17 free fermions in a nonomino

· · · A
B C D E
F G H ·
I · · ·

A to I are unit squares. Spinless fermions fill the lowest 17 levels λₙ of the continuum −∇² in their union, which has hard walls. Bound each level and the total energy. Do these levels obey Pólya's conjecture?

Bounds are rounded outwards (lower ones down, upper ones up), and the levels' ratios to Pólya's bound are rounded down. Gaps and percentages come from the printed bounds.

With area 9, the Li–Yau bound on the sum is 2π×17²/9 ≥ 201.7. Cutting the region into rectangles, and freeing each side that isn't entirely wall, lowers every level. A rectangle's levels are π² times the sum of (half-waves/length)² along x and y:

piece | size | hard on | levels/π²
AE | 1×2 | right, bottom, top | (1/2)² + (1/2)² = 1/2; (1/2)² + 1 = 5/4; (1/2)² + (3/2)² = 5/2; (3/2)² + (1/2)² = 5/2; too high: (3/2)² + 1 = 13/4
BFI | 1×3 | left, bottom, top | (1/2)² + (1/3)² = 13/36; (1/2)² + (2/3)² = 25/36; (1/2)² + 1 = 5/4; (1/2)² + (4/3)² = 73/36; (3/2)² + (1/3)² = 85/36; too high: (3/2)² + (2/3)² = 97/36
CDGH | 2×2 | bottom, top | 0 + (1/2)² = 1/4; (1/2)² + (1/2)² = 1/2; 0 + 1 = 1; (1/2)² + 1 = 5/4; 1 + (1/2)² = 5/4; 1 + 1 = 2; 0 + (3/2)² = 9/4; (1/2)² + (3/2)² = 5/2; (3/2)² + (1/2)² = 5/2; too high: 1 + (3/2)² = 13/4

Hard partitions raise every level:

piece | size | levels/π²
AE | 1×2 | 1 + (1/2)² = 5/4; 1 + 1 = 2; 1 + (3/2)² = 13/4; too high: 2² + (1/2)² = 17/4
BCDFGH | 3×2 | (1/3)² + (1/2)² = 13/36; (2/3)² + (1/2)² = 25/36; (1/3)² + 1 = 10/9; 1 + (1/2)² = 5/4; (2/3)² + 1 = 13/9; 1 + 1 = 2; (4/3)² + (1/2)² = 73/36; (1/3)² + (3/2)² = 85/36; (2/3)² + (3/2)² = 97/36; (4/3)² + 1 = 25/9; (5/3)² + (1/2)² = 109/36; 1 + (3/2)² = 13/4; (5/3)² + 1 = 34/9; too high: (4/3)² + (3/2)² = 145/36
I | 1×1 | 1 + 1 = 2; too high: 1 + 2² = 5

Crouzeix–Raviart levels μₙ on triangles of diameter at most h give 1/λₙ ≤ 1/μₙ + (0.1893h)² (Liu). This proves λ₁₉ ≥ 36.7, which lets the Lehmann–Goerisch method turn 18 piecewise polynomial Ritz functions into lower bounds. Level by level, there are four lower bounds and two upper ones:

n | ≥ cut | ≥ enclosing 4×4 box | ≥ Liu | ≥ Lehmann | ≤ Ritz | ≤ partitioned
1 | 2.46 | 1.23 | 3.40 | 3.41990 | 3.41991 | 3.57
2 | 3.56 | 3.08 | 6.22 | 6.25700 | 6.25702 | 6.86
3 | 4.93 | 3.08 | 9.28 | 9.37668 | 9.37672 | 10.97
4 | 4.93 | 4.93 | 10.08 | 10.15065 | 10.15068 | 12.34
5 | 6.85 | 6.16 | 11.81 | 11.88928 | 11.88931 | 12.34
6 | 9.86 | 6.16 | 12.89 | 12.96671 | 12.96673 | 14.26
7 | 12.33 | 8.01 | 15.00 | 15.10171 | 15.10173 | 19.74
8 | 12.33 | 8.01 | 16.89 | 17.01302 | 17.01304 | 19.74
9 | 12.33 | 10.48 | 19.60 | 19.73920 | 19.73921 | 19.74
10 | 12.33 | 10.48 | 19.65 | 19.82655 | 19.82659 | 20.02
11 | 19.73 | 11.10 | 22.46 | 22.71234 | 22.71240 | 23.31
12 | 20.01 | 12.33 | 24.58 | 24.83288 | 24.83305 | 26.60
13 | 22.20 | 12.33 | 24.92 | 25.19869 | 25.19886 | 27.42
14 | 23.30 | 15.42 | 28.01 | 28.36797 | 28.36843 | 29.89
15 | 24.67 | 15.42 | 29.47 | 29.84061 | 29.84146 | 32.08
16 | 24.67 | 16.03 | 30.63 | 31.02624 | 31.02705 | 32.08
17 | 24.67 | 16.03 | 31.32 | 31.81321 | 31.81431 | 37.29

Below, bracketing sums the cut and partitioned columns, and the finer Liu row and the last row sum theirs. The other rows are separate runs. Rows with a polynomial degree use Lehmann–Goerisch and Ritz, on meshes that are plain or graded towards the re-entrant corners. Liu's totals are compared with the last upper bound.

method | size | total ≥ | total ≤ | gap/upper | time
bracketing | 3 and 3 pieces | 241 | 349 | 31% | –
Liu, h = 0.35 | 400 edges | 277.0 | – | 13% | 40 ms
Liu, h = 0.088 | 6784 edges | 316.2 | – | 1.0% | 0.6 s
degree 2 | 113 functions | no bound, as Ritz value 18 is 38.31 | 336.6 | – | 5 ms
degree 3 | 277 functions | 313.9 | 320.7 | 2.1% | 20 ms
degree 3, graded | 583 functions | 317.0 | 320.2 | 1.0% | 40 ms
degree 5, graded | 2561 functions | 319.5326 | 319.5365 | 0.0012% | 0.1 s

Pólya's λₙ ≥ 4πn/9 holds for all 17: in order, the levels are at least 2.44, 2.24, 2.23, 1.81, 1.70, 1.54, 1.54, 1.52, 1.57, 1.41, 1.47, 1.48, 1.38, 1.45, 1.42, 1.38, 1.34 times as high. Summed, it would give 213.6, or 67% of the last upper bound.